Two-photon Rabi model with a Kerr term: can a converged truncation be trusted?

A doublet (σz = ±1, σ₊ = σ₋† = |↑⟩⟨↓|) couples to an untruncated oscillator a. In units of a's quantum,
H = a†a + 6σz + 0.001a†²a² + 0.55(a² + a†²)(σ₊ + σ₋).
Among the states that H connects to |1,↓⟩ (one quantum), the lowest level seems to settle when a few are kept. Is that plateau the sector's ground energy?

Bounds are rounded outwards (lower ones down, upper ones up). Gaps and percentages come from the printed numbers, and the percentage for the plateau is rounded up.

a²σ₊ annihilates |1,↓⟩, and a†²σ₊ and a†²σ₋ alternately generate |1,↓⟩, |3,↑⟩, |5,↓⟩, |7,↑⟩, |9,↓⟩, …. In this chain d(n) = ⟨n|H|n⟩ and β(n) = ⟨n−1|H|n⟩², counting sites from 0.
|4j+1,↓⟩: d(2j) = (4j+1) − 6 + 0.001(4j+1)(4j) = 0.016j² + 4.004j − 5, β(2j) = 0.3025(4j+1)(4j).
|4j+3,↑⟩: d(2j+1) = (4j+3) + 6 + 0.001(4j+3)(4j+2) = 0.016j² + 4.02j + 9.006, β(2j+1) = 0.3025(4j+3)(4j+2).
Thus d = −5, 9.006, −0.98, 13.042, 3.072, 17.11, 7.156, 21.21, … and β = 0, 1.815, 6.05, 12.705, 21.78, 33.275, 47.19, 63.525, ….

Cut after sites 1, 2, 3, 4, 6 and 8, the chain gives the upper bounds −5.128410, −5.142962, −5.146280, −5.147002, −5.147266 and −5.147292.

Further along, a flat wave of alternating sign has about this energy:
n | (d(n) + d(n+1))/2 | β(n+1) | β(n+2) | mean d minus both √β
2 | 6.031 | 12.705 | 21.78 | −2.20
4 | 10.091 | 33.275 | 47.19 | −2.55
10 | 22.463 | 153.065 | 181.5 | −3.38
20 | 43.723 | 546.315 | 598.95 | −4.12
40 | 88.643 | 2058.815 | 2159.85 | −3.21
100 | 242.603 | 12404.315 | 12650.55 | 18.8
200 | 563.203 | 49006.815 | 49495.05 | 119
400 | 1444.403 | 194811.815 | 195784.05 | 561

For any weight q > 0, a link can lower the energy by at most qψ(n)² + (β/q)ψ(n−1)², by a completed square. So H ≥ diag R, with R(n) = d(n) − q(n) − β(n+1)/q(n+1) and q(0) = 0. The weights q(2j) = 0.55(4j+1) and q(2j+1) = 0.625(4j+3) give, for n ≥ 1,
R(2j) = 0.016j² + 4.004j − 5 − 0.55(4j+1) − 0.484(4j+2) = 0.016j² − 0.132j − 6.518,
R(2j+1) = 0.016j² + 4.02j + 9.006 − 0.625(4j+3) − 0.55(4j+4) = 0.016j² − 0.68j + 4.931.
So the lowest energy is E ≥ R(8) = −6.79.

Now keep up to 29 sites exact. Positive Schur pivots on those sites prove each lower bound. With S = d(0) − E ≈ 0.147:
last site kept | lower (pivots) | upper (chain cut there) | gap/S | time
3 | −6.79 (tail) | −5.14 | 11 | 5 ms
6 | −6.79 (tail) | −5.14 | 11 | 4 ms
11 | −6.74 (tail) | −5.14 | 11 | 4 ms
16 | −6.41 (tail) | −5.14 | 8.6 | 5 ms
22 | −5.80 (tail) | −5.14 | 4.5 | 6 ms
28 | −5.1472971031 | −5.1472971029 | 1.4e-9 | 7 ms
(tail): set by the least R further out.

So the plateau is the lowest level, to within 0.004% of S. The last trial state peaks on site 0, |1,↓⟩, with ⟨a†a⟩ ≈ 1.05 and ⟨σz⟩ ≈ −0.976 (uncertified). The first bound is short by 1117% of S.